# Superexchange as a rigorous lower bound: 3 electrons in 4 orbitals of Ni(OH)₂⁻ with its O4–H5 bond stretched to 1.80 Å

Ni(OH)₂⁻, bent to 120°, with its O4–H5 bond stretched from 0.96 to 1.80 Å. We keep 3 electrons in 4 atom-centred combinations of ROHF/def2-SVP orbitals of the doublet, and freeze the other 44. They are 1 = p(O4→H5), 2 = s(H5), 3 = dyz(Ni), 4 = s(Ni). Only the Coulomb integrals (pp|qq) are kept, and the mean field of the others is included in h.

H = Σ h_pq E_pq + ½ Σ (pq|rs) (E_pq E_rs − δ_qr E_ps), where E_pq = a†_p↑ a_q↑ + a†_p↓ a_q↓. It is defined by these rounded integrals, in units of 10 millihartree, with h_pq = h_qp and (pq|rs) = (qp|rs) = (rs|pq). Any others are zero.
h11 = −87, h22 = −76, h33 = −72, h44 = −45, h12 = −11, h13 = 2, h14 = 3, h24 = −3
(11|11) = 78, (11|22) = 31, (11|33) = 30, (11|44) = 28, (22|22) = 62, (22|33) = 17, (22|44) = 16, (33|33) = 97, (33|44) = 44, (44|44) = 32

Proved bounds are rounded outwards, and the gaps between them come from the printed numbers. Means, estimates and other approximate numbers below are rounded one at a time, so a list of them can miss its exact total in the last digit, and one that shows as zero may just be small. The bounds and gains that are used to compare choices come from unrounded coefficients, so a proof with rounded ones can differ from them. Choices that are combined are tuned again together, so their gains do not simply add.

The aim is to bound the lowest energy E of 3 electrons from below, starting from the limit of weak hopping. Write n_p = E_pp, T_pq = E_pq + E_qp and S_p for the spin in orbital p, with numbers in place of subscripts, as in T12.

## Charges, spins and hops

H = D − 11 T12 + 2 T13 + 3 T14 − 3 T24,
where D depends only on the occupations. It is Σ h_pp n_p, plus (pp|pp) for each doubly occupied orbital, plus (pp|qq) n_p n_q for each p < q.

Writing the occupations of orbitals 1 to 4 in a row, D is lowest for 1110, where it is −157. If the hops t T_pq between two singly occupied orbitals lead to occupations that are higher by Δ and Δ′, second-order perturbation theory lowers their singlet by J ≈ 2t²/Δ + 2t²/Δ′. That is Anderson's superexchange, which is an estimate and not a bound.

| hop | t | rise in D | estimated J |
| --- | --- | --- | --- |
| T12 | −11 | 49 (to 2010), 29 (to 0210) | 13.28 |
| T13 | 2 | 47 (to 2100), 68 (to 0120) | 0.29 |
| T14 | 3 | 41 (to 0111) | none |
| T24 | −3 | 55 (to 1011) | none |

## A trial state

H is small enough to diagonalize numerically, so we use the ground state to choose the total spin and up to six ways to pair the spins. Start from a spin state Φ with the occupations 1110, creating the electrons in the order of their orbitals. A bracket [pq] means that the spins of p and q are ↑↓ − ↓↑, and any other lone spin is up. Then mix in the hops, with amplitudes that are tuned between 0 and twice the estimate −t/Δ, and rounded:
Φ = [12]
X = 0.21 E12 + 0.32 E21 − 0.05 E13 − 0.03 E31 − 0.04 E41 + 0.04 E42
ψ = (1 + X + X²/2) Φ
Summing exactly over its determinants gives, for the main couplings and hops,
⟨S1·S2⟩ ≈ −0.61
⟨T12⟩ ≈ 1.52, ⟨T14⟩ ≈ −0.02, ⟨T24⟩ ≈ 0.02
The hops contribute −16.959 to its energy and the rest of H −150.421, both rounded up, so E ≤ −167.38.

## Completing the square on each hop

When orbitals p and q hold two electrons, T_pq connects only their singlet |s⟩ to |20⟩ and |02⟩, each with the amplitude √2. For any α, α′ > 0 take the vectors x = α|20⟩ + √2 t|s⟩ and y = α′|02⟩ + √2 t|s⟩. The nonnegative operator xx†/α + yy†/α′ is then that part of t T_pq, plus α|20⟩⟨20| + α′|02⟩⟨02| + J|s⟩⟨s|. When they hold one or three electrons, T_pq has the eigenvalues ±1, so t T_pq + |t| ≥ 0. Altogether,
t T_pq ≥ −F(n_p, n_q) − J |s⟩⟨s|, with J = 2t²/α + 2t²/α′,
where F(2, 0) = α, F(0, 2) = α′, F = |t| when n_p + n_q is odd, and F = 0 otherwise. On singly occupied orbitals |s⟩⟨s| = ¼ − S_p·S_q.

A larger α gives a smaller J, but it is taken from the energy of the ionic occupations, which mustn't sink below the rest. So α can be about Δ, less |t| for each other hop that the transfer leaves with an odd number of electrons, plus the spin energy that the transfer destroys. Occupations with two transfers limit the sum of two α, and at a fixed sum, Σ t²/α is least with each α in proportion to |t|. These values were tuned numerically, and each J is rounded up. To allow for rounding, the tuning for a proof keeps 1.5 millihartree to spare on all the occupations but those of Φ.

| hop | Σ of the sizes of the other hops at its ends | α | α′ | J |
| --- | --- | --- | --- | --- |
| T12 | 8 | 56 | 37 | 10.87 |
| T13 | 14 | 8.1 | 68 | 1.11 |
| T14 | 16 | 2.1 | 52 | 8.92 |
| T24 | 14 | 1.2 | 63 | 15.29 |

A hop that has an odd number of electrons in 1110 itself would lose a whole |t| there. But its two values of F need only have a product of at least t², so move most of the cost to the other side:
T14: F(0, 1) = 25 and F(1, 0) = 0.36
T24: F(0, 1) = 16 and F(1, 0) = 0.57

Now H is at least D − Σ F plus spin terms. These are −J/4 for each hop whose orbitals are both singly occupied, and the Heisenberg model
10.87 S1·S2 + 1.11 S1·S3 + 8.92 S1·S4 + 15.29 S2·S4

## Bounding the spins

In 1110 only orbitals 1, 2 and 3 have spins, so concentrate on the couplings among those, and bound each of the others by itself. Each S_p·S_q lies between −¾ and ¼, which gives about −8.99. But a spin can't satisfy all its couplings at once, so split the model into clusters and bound each whole. Three spins with the couplings a, b and c have their lowest doublet at −(a + b + c)/4 − ½ √(a² + b² + c² − ab − bc − ca), because adding (a + b + c)/4 leaves an operator whose square is constant on doublets.

- 10.87 S1·S2 + 1.11 S1·S3 has a, b, c = 10.87, 1.11, 0, so the lowest doublet is near −8.17 and the state with all spins up near 3.00. It is at least −8.18.

With −J/4 for each hop between lone spins, summed and rounded down, the spin terms in 1110 are at least −8.18 − 3 = −11.18.

## Checking the occupations

An empty or doubly occupied orbital has no spin, so it drops out of its clusters, and what is left of each is bounded in the same way, rounding down. What remains is a classical problem: to find the lowest total among the 16 ways to occupy the orbitals. The closest contenders are these.

| occupations | D − D(1110) | Σ F | spin terms, at least | total |
| --- | --- | --- | --- | --- |
| 1110 | 0 | 0.93 | −11.18 | −12.11 |
| 1101 | 24 | 2 | −35.09 | −13.09 |
| 0210 | 29 | 40.2 | 0 | −11.2 |
| 0111 | 41 | 38 | −15.3 | −12.3 |
| 2010 | 49 | 60.1 | 0 | −11.1 |
| 0201 | 54 | 65 | 0 | −11 |
| 0102 | 55 | 66 | 0 | −11 |
| 1002 | 68 | 79 | 0 | −11 |
| 0120 | 68 | 79.57 | 0 | −11.57 |
| 2001 | 72 | 83.1 | 0 | −11.1 |

The other 6 have totals of at least −2. Hence E ≥ −157 − 13.09 = −170.09.

The lower bound is at most 2.71 below the upper bound. Evaluating each nonnegative part in ψ shows where that slack lies.

| part | slack |
| --- | --- |
| the squares for T12 | 0.05 |
| the squares for T13 | 0.48 |
| the squares for T14 | 0.38 |
| the squares for T24 | 0.56 |
| the bounds on the spin terms | 0.03 |
| occupations whose total isn't the lowest | 1.21 |

## Letting α depend on the other orbitals

A transfer can cost much less once other electrons have moved, and a single α has to respect the cheapest case. The least rise in D for each of the main hops between lone spins, first from 1110 and then from any occupations with one electron at each of its ends, is: T12, 29 and 29; T13, 47 and 17.

The other orbitals' occupations commute with T_pq, so its squares may depend on them. When they differ from those in 1110, use other values β and β′ in place of α and α′. The singlet then costs 2t²/β + 2t²/β′, and any excess over J, rounded up, becomes F(1, 1).

With everything optimized again and nothing rounded, the bound would be about −168.91 without any β. From there, using β for one hop would gain (computed, not proved): T12, 0.30; T13, 0.32. Doing it for all of these would gain 0.43. A hop can help with others though not alone, so start from all of them, and leave out each in turn, smallest gain first, if nine tenths of that total remains. Do it for T12 and T13.

| hop | α | α′ | J | β, β′ and F(1, 1) |
| --- | --- | --- | --- | --- |
| T12 | 56 | 36 | 11.05 | 36, 34, 2.79 |
| T13 | 44 | 68 | 0.3 | 1.8, 21, 4.53 |
| T14 | 2.2 | 52 | 8.53 | none |
| T24 | 1.6 | 63 | 11.54 | none |

T14: F(0, 1) = 28 and F(1, 0) = 0.33
T24: F(0, 1) = 42 and F(1, 0) = 0.22

The clusters become
- 11.05 S1·S2 + 0.3 S1·S3 has a, b, c = 11.05, 0.3, 0, so the lowest doublet is near −8.29 and the state with all spins up near 2.84. It is at least −8.29.

With −J/4 for each hop between lone spins, summed and rounded down, the spin terms in 1110 are at least −8.29 − 2.84 = −11.13.

| occupations | D − D(1110) | Σ F | spin terms, at least | total |
| --- | --- | --- | --- | --- |
| 1110 | 0 | 0.55 | −11.13 | −11.68 |
| 1101 | 24 | 4.79 | −31.13 | −11.92 |
| 0111 | 41 | 41 | −11.55 | −11.55 |
| 2010 | 49 | 60.2 | 0 | −11.2 |
| 0201 | 54 | 65 | 0 | −11 |
| 1011 | 55 | 57.53 | −8.84 | −11.37 |
| 0102 | 55 | 66 | 0 | −11 |
| 1002 | 68 | 79 | 0 | −11 |
| 0120 | 68 | 79.22 | 0 | −11.22 |
| 2001 | 72 | 82.8 | 0 | −10.8 |

The other 6 have totals of at least −10.6. Hence E ≥ −157 − 11.92 = −168.92.

The lower bound is at most 1.54 below the upper bound. Evaluating each nonnegative part in ψ shows where that slack lies.

| part | slack |
| --- | --- |
| the squares for T12 | 0.07 |
| the squares for T13 | 0.35 |
| the squares for T14 | 0.36 |
| the squares for T24 | 0.34 |
| the bounds on the spin terms | 0.00 |
| occupations whose total isn't the lowest | 0.42 |

## Result

So −168.92 ≤ E ≤ −167.38 is proved for this Hamiltonian. The window is 1.54 wide (about 15 millihartree). Diagonalizing in floating point gives E ≈ −167.39, which isn't part of the proof.

# The same method for one C–H σ bond and two unpaired electrons of triplet meta-benzyne with its C2–H7 bond stretched to 1.70 Å

Triplet meta-benzyne (C₆H₄, SMILES [c]1c[c]ccc1, with its heavy atoms numbered from the left), with its C2–H7 bond stretched from 1.08 to 1.70 Å. We keep 4 electrons in 4 atom-centred combinations of ROHF/6-31G orbitals of the triplet, and freeze the other 36. They are 1 = sp(C2→H7), 2 = s(H7), 3 = sp(C1), 4 = sp(C3). Only the Coulomb integrals (pp|qq) are kept, and the mean field of the others is included in h.

H = Σ h_pq E_pq + ½ Σ (pq|rs) (E_pq E_rs − δ_qr E_ps), where E_pq = a†_p↑ a_q↑ + a†_p↓ a_q↓. It is defined by these rounded integrals, in units of 10 millihartree, with h_pq = h_qp and (pq|rs) = (qp|rs) = (rs|pq). Any others are zero.
h11 = −145, h22 = −121, h33 = −114, h44 = −114, h12 = −17, h13 = −7, h14 = −7, h23 = 1, h24 = 1, h34 = −3
(11|11) = 71, (11|22) = 37, (11|33) = 29, (11|44) = 29, (22|22) = 69, (22|33) = 19, (22|44) = 19, (33|33) = 62, (33|44) = 19, (44|44) = 62

The aim is to bound the lowest energy E of 4 electrons from below, starting from the limit of weak hopping.

## Charges, spins and hops

H = D − 17 T12 − 7 T13 − 7 T14 + T23 + T24 − 3 T34,
where D depends only on the occupations. It is Σ h_pp n_p, plus (pp|pp) for each doubly occupied orbital, plus (pp|qq) n_p n_q for each p < q.

Writing the occupations of orbitals 1 to 4 in a row, D is lowest for 1111, where it is −342.

| hop | t | rise in D | estimated J |
| --- | --- | --- | --- |
| T12 | −17 | 30 (to 2011), 36 (to 0211) | 35.32 |
| T13 | −7 | 39 (to 2101), 36 (to 0121) | 5.24 |
| T14 | −7 | 39 (to 2110), 36 (to 0112) | 5.24 |
| T23 | 1 | 51 (to 1201), 42 (to 1021) | 0.09 |
| T24 | 1 | 51 (to 1210), 42 (to 1012) | 0.09 |
| T34 | −3 | 43 (to 1120), 43 (to 1102) | 0.84 |

## A trial state

H is small enough to diagonalize numerically, so we use the ground state to choose the total spin and up to six ways to pair the spins. Start from a spin state Φ with the occupations 1111, creating the electrons in the order of their orbitals. A bracket [pq] means that the spins of p and q are ↑↓ − ↓↑. Then mix in the hops, with amplitudes that are tuned between 0 and twice the estimate −t/Δ, and rounded:
Φ = [12][34]
X = 0.46 E12 + 0.42 E21 + 0.2 E13 + 0.16 E31 + 0.2 E14 + 0.16 E41 − 0.04 E23 − 0.04 E24 + 0.08 E34 + 0.08 E43
ψ = (1 + X + X²/2) Φ
Summing exactly over its determinants gives, for the main couplings and hops,
⟨S1·S2⟩ ≈ −0.52, ⟨S1·S3⟩ ≈ −0.01, ⟨S1·S4⟩ ≈ −0.01
⟨T12⟩ ≈ 1.75, ⟨T13⟩ ≈ 0.28, ⟨T14⟩ ≈ 0.28
The hops contribute −35.403 to its energy and the rest of H −330.869, both rounded up, so E ≤ −366.27.

## Completing the square on each hop

These values were tuned numerically, and each J is rounded up.

| hop | Σ of the sizes of the other hops at its ends | α | α′ | J |
| --- | --- | --- | --- | --- |
| T12 | 16 | 42 | 48 | 25.81 |
| T13 | 28 | 32 | 32 | 6.13 |
| T14 | 28 | 32 | 32 | 6.13 |
| T23 | 28 | 4.6 | 4.6 | 0.87 |
| T24 | 28 | 4.6 | 4.6 | 0.87 |
| T34 | 16 | 23 | 23 | 1.57 |

Now H is at least D − Σ F plus spin terms. These are −J/4 for each hop whose orbitals are both singly occupied, and the Heisenberg model
25.81 S1·S2 + 6.13 S1·S3 + 6.13 S1·S4 + 0.87 S2·S3 + 0.87 S2·S4 + 1.57 S3·S4

## Bounding the spins

Each S_p·S_q lies between −¾ and ¼, which gives about −31.04. But a spin can't satisfy all its couplings at once, so split the model into clusters and bound each whole. The formula for three spins also gives the lowest singlet of four spins, with a, b, c = J12 + J34, J13 + J24, J14 + J23 in terms of their couplings. Every level of four spins that isn't a singlet appears among the four states with one spin down.

- 25.81 S1·S2 + 6.13 S1·S3 + 6.13 S1·S4 + 0.87 S2·S3 + 0.87 S2·S4 + 1.57 S3·S4 has a, b, c = 27.38, 7, 7, so the lowest singlet is near −20.54, the lowest state with one spin down near −19.57 and the state with all spins up near 10.35. It is at least −20.54.

With −J/4 for each hop between lone spins, summed and rounded down, the spin terms in 1111 are at least −20.54 − 10.35 = −30.89.

## Checking the occupations

What remains is a classical problem: to find the lowest total among the 19 ways to occupy the orbitals. The closest contenders are these.

| occupations | D − D(1111) | Σ F | spin terms, at least | total |
| --- | --- | --- | --- | --- |
| 1111 | 0 | 0 | −30.89 | −30.89 |
| 2011 | 30 | 58 | −1.58 | −29.58 |
| 0211 | 36 | 64 | −1.58 | −29.58 |
| 2020 and one more with the same numbers | 73 | 101.6 | 0 | −28.6 |
| 0220 and one more with the same numbers | 79 | 107.6 | 0 | −28.6 |

The other 12 have totals of at least −24.88. Hence E ≥ −342 − 30.89 = −372.89.

The lower bound is at most 6.62 below the upper bound.

| part | slack |
| --- | --- |
| the squares for T12 | 0.70 |
| the squares for T13 | 1.71 |
| the squares for T14 | 1.71 |
| the squares for the weaker hops | 1.26 |
| the bounds on the spin terms | 0.01 |
| occupations whose total isn't the lowest | 1.23 |

## Letting α depend on the other orbitals

The least rise in D for each of the main hops between lone spins, first from 1111 and then from any occupations with one electron at each of its ends, is: T12, 30 and 30; T13, 36 and 28; T14, 36 and 28; T23, 42 and 34; T24, 42 and 34; T34, 43 and 43.

The other orbitals' occupations commute with T_pq, so its squares may depend on them. When they differ from those in 1111, use other values β and β′ in place of α and α′.

With everything optimized again and nothing rounded, the bound would be about −372.34 without any β. From there, using β for one hop would gain (computed, not proved): T12, 0.46; T13, 0.32; T14, 0.32; T23, 0.21; T24, 0.21; T34, 0.38. Doing it for all of these would gain 0.91. A hop can help with others though not alone, so start from all of them, and leave out each in turn, smallest gain first, if nine tenths of that total remains. Do it for T13 and T14.

| hop | α | α′ | J | β, β′ and F(1, 1) |
| --- | --- | --- | --- | --- |
| T12 | 42 | 48 | 25.81 | none |
| T13 | 40 | 37 | 5.1 | 9.4, 7.6, 18.23 |
| T14 | 40 | 37 | 5.1 | 9.4, 7.6, 18.23 |
| T23 | 21 | 20 | 0.2 | none |
| T24 | 21 | 20 | 0.2 | none |
| T34 | 30 | 30 | 1.2 | none |

The clusters become
- 25.81 S1·S2 + 5.1 S1·S3 + 5.1 S1·S4 + 0.2 S2·S3 + 0.2 S2·S4 + 1.2 S3·S4 has a, b, c = 27.01, 5.3, 5.3, so the lowest singlet is near −20.26, the lowest state with one spin down near −19.56 and the state with all spins up near 9.40. It is at least −20.26.

With −J/4 for each hop between lone spins, summed and rounded down, the spin terms in 1111 are at least −20.26 − 9.41 = −29.67.

| occupations | D − D(1111) | Σ F | spin terms, at least | total |
| --- | --- | --- | --- | --- |
| 1111 | 0 | 0 | −29.67 | −29.67 |
| 2011 | 30 | 58 | −1.2 | −29.2 |
| 0211 | 36 | 64 | −1.2 | −29.2 |
| 0121 and one more with the same numbers | 36 | 65 | −0.2 | −29.2 |
| 2110 and one more with the same numbers | 39 | 68 | −0.2 | −29.2 |
| 1021 and one more with the same numbers | 42 | 66.23 | −5.11 | −29.34 |
| 1120 and one more with the same numbers | 43 | 46 | −25.82 | −28.82 |
| 2020 and one more with the same numbers | 73 | 101.4 | 0 | −28.4 |
| 0220 and one more with the same numbers | 79 | 106.6 | 0 | −27.6 |

The other 4 have totals of at least −21.34. Hence E ≥ −342 − 29.67 = −371.67.

The lower bound is at most 5.40 below the upper bound.

| part | slack |
| --- | --- |
| the squares for T12 | 0.70 |
| the squares for T13 | 1.67 |
| the squares for T14 | 1.67 |
| the squares for the weaker hops | 1.11 |
| the bounds on the spin terms | 0.01 |
| occupations whose total isn't the lowest | 0.24 |

## Result

So −371.67 ≤ E ≤ −366.27 is proved for this Hamiltonian. The window is 5.40 wide (about 54 millihartree). Diagonalizing in floating point gives E ≈ −366.38, which isn't part of the proof.

# The same method for one C–H σ bond and two unpaired electrons of triplet meta-benzyne with its C2–H7 bond stretched to 2.40 Å

Triplet meta-benzyne (C₆H₄, SMILES [c]1c[c]ccc1, with its heavy atoms numbered from the left), with its C2–H7 bond stretched from 1.08 to 2.40 Å. We keep 4 electrons in 4 atom-centred combinations of ROHF/6-31G orbitals of the triplet, and freeze the other 36. They are 1 = sp(C2→H7), 2 = s(H7), 3 = sp(C1), 4 = sp(C3). Only the Coulomb integrals (pp|qq) are kept, and the mean field of the others is included in h.

H = Σ h_pq E_pq + ½ Σ (pq|rs) (E_pq E_rs − δ_qr E_ps), where E_pq = a†_p↑ a_q↑ + a†_p↓ a_q↓. It is defined by these rounded integrals, in units of 10 millihartree, with h_pq = h_qp and (pq|rs) = (qp|rs) = (rs|pq). Any others are zero.
h11 = −131, h22 = −107, h33 = −111, h44 = −111, h12 = −8, h13 = −7, h14 = −7, h23 = 1, h24 = 1, h34 = −3
(11|11) = 65, (11|22) = 27, (11|33) = 29, (11|44) = 29, (22|22) = 61, (22|33) = 16, (22|44) = 16, (33|33) = 62, (33|44) = 19, (44|44) = 62

The aim is to bound the lowest energy E of 4 electrons from below, starting from the limit of weak hopping.

## Charges, spins and hops

H = D − 8 T12 − 7 T13 − 7 T14 + T23 + T24 − 3 T34,
where D depends only on the occupations. It is Σ h_pp n_p, plus (pp|pp) for each doubly occupied orbital, plus (pp|qq) n_p n_q for each p < q.

Writing the occupations of orbitals 1 to 4 in a row, D is lowest for 1111, where it is −324.

| hop | t | rise in D | estimated J |
| --- | --- | --- | --- |
| T12 | −8 | 40 (to 2011), 32 (to 0211) | 7.20 |
| T13 | −7 | 37 (to 2101), 32 (to 0121) | 5.71 |
| T14 | −7 | 37 (to 2110), 32 (to 0112) | 5.71 |
| T23 | 1 | 44 (to 1201), 47 (to 1021) | 0.09 |
| T24 | 1 | 44 (to 1210), 47 (to 1012) | 0.09 |
| T34 | −3 | 43 (to 1120), 43 (to 1102) | 0.84 |

## A trial state

H is small enough to diagonalize numerically, so we use the ground state to choose the total spin and up to six ways to pair the spins. Start from a spin state Φ with the occupations 1111, creating the electrons in the order of their orbitals. A bracket [pq] means that the spins of p and q are ↑↓ − ↓↑, and any other lone spin is up. Then mix in the hops, with amplitudes that are tuned between 0 and twice the estimate −t/Δ, and rounded:
Φ = 10[12] + 7[13] + 7[14]
X = 0.21 E12 + 0.24 E21 + 0.19 E13 + 0.22 E31 + 0.19 E14 + 0.22 E41 − 0.04 E23 − 0.04 E24 + 0.06 E34 + 0.06 E43
ψ = (1 + X + X²/2) Φ
Summing exactly over its determinants gives, for the main couplings and hops,
⟨S1·S2⟩ ≈ −0.39, ⟨S1·S3⟩ ≈ −0.29, ⟨S1·S4⟩ ≈ −0.29, ⟨S3·S4⟩ ≈ 0.22
⟨T12⟩ ≈ 0.94, ⟨T13⟩ ≈ 0.75, ⟨T14⟩ ≈ 0.75, ⟨T34⟩ ≈ 0.02
The hops contribute −17.98 to its energy and the rest of H −316.46, both rounded up, so E ≤ −334.44.

## Completing the square on each hop

These values were tuned numerically, and each J is rounded up.

| hop | Σ of the sizes of the other hops at its ends | α | α′ | J |
| --- | --- | --- | --- | --- |
| T12 | 16 | 36 | 28 | 8.13 |
| T13 | 19 | 31 | 26 | 6.94 |
| T14 | 19 | 31 | 26 | 6.94 |
| T23 | 19 | 12 | 7.6 | 0.43 |
| T24 | 19 | 12 | 7.6 | 0.43 |
| T34 | 16 | 21 | 21 | 1.72 |

Now H is at least D − Σ F plus spin terms. These are −J/4 for each hop whose orbitals are both singly occupied, and the Heisenberg model
8.13 S1·S2 + 6.94 S1·S3 + 6.94 S1·S4 + 0.43 S2·S3 + 0.43 S2·S4 + 1.72 S3·S4

## Bounding the spins

Each S_p·S_q lies between −¾ and ¼, which gives about −18.44. But a spin can't satisfy all its couplings at once, so split the model into clusters and bound each whole.

- 8.13 S1·S2 + 6.94 S1·S3 + 6.94 S1·S4 + 0.43 S2·S3 + 0.43 S2·S4 + 1.72 S3·S4 has a, b, c = 9.85, 7.37, 7.37, so the lowest singlet is near −7.39, the lowest state with one spin down near −8.56 and the state with all spins up near 6.15. It is at least −8.56.

With −J/4 for each hop between lone spins, summed and rounded down, the spin terms in 1111 are at least −8.56 − 6.15 = −14.71.

## Checking the occupations

What remains is a classical problem: to find the lowest total among the 19 ways to occupy the orbitals. The closest contenders are these.

| occupations | D − D(1111) | Σ F | spin terms, at least | total |
| --- | --- | --- | --- | --- |
| 1111 | 0 | 0 | −14.71 | −14.71 |
| 0211 | 32 | 44 | −1.72 | −13.72 |
| 0121 and one more with the same numbers | 32 | 45 | −0.44 | −13.44 |
| 2110 and one more with the same numbers | 37 | 50 | −0.44 | −13.44 |
| 2011 | 40 | 52 | −1.72 | −13.72 |
| 0220 and one more with the same numbers | 75 | 87 | 0 | −12 |
| 2020 and one more with the same numbers | 83 | 95.6 | 0 | −12.6 |

The other 8 have totals of at least −4. Hence E ≥ −324 − 14.71 = −338.71.

The lower bound is at most 4.27 below the upper bound.

| part | slack |
| --- | --- |
| the squares for T12 | 0.90 |
| the squares for T13 | 0.93 |
| the squares for T14 | 0.93 |
| the squares for T34 | 0.38 |
| the squares for the weaker hops | 0.41 |
| the bounds on the spin terms | 0.28 |
| occupations whose total isn't the lowest | 0.44 |

## Letting α depend on the other orbitals

The least rise in D for each of the main hops between lone spins, first from 1111 and then from any occupations with one electron at each of its ends, is: T12, 32 and 32; T13, 32 and 31; T14, 32 and 31; T23, 44 and 43; T24, 44 and 43; T34, 43 and 43.

The other orbitals' occupations commute with T_pq, so its squares may depend on them. When they differ from those in 1111, use other values β and β′ in place of α and α′.

With everything optimized again and nothing rounded, the bound would be about −338.31 without any β. From there, using β for one hop would gain (computed, not proved): T12, 0.09; T13, 0.04; T14, 0.04; T23, 0.00; T24, 0.00; T34, 0.00. Doing it for all of these would gain 0.12. That is too little of the gap of 4.27 to be worth a second proof.

## Result

So −338.71 ≤ E ≤ −334.44 is proved for this Hamiltonian. The window is 4.27 wide (about 43 millihartree). Diagonalizing in floating point gives E ≈ −334.48, which isn't part of the proof.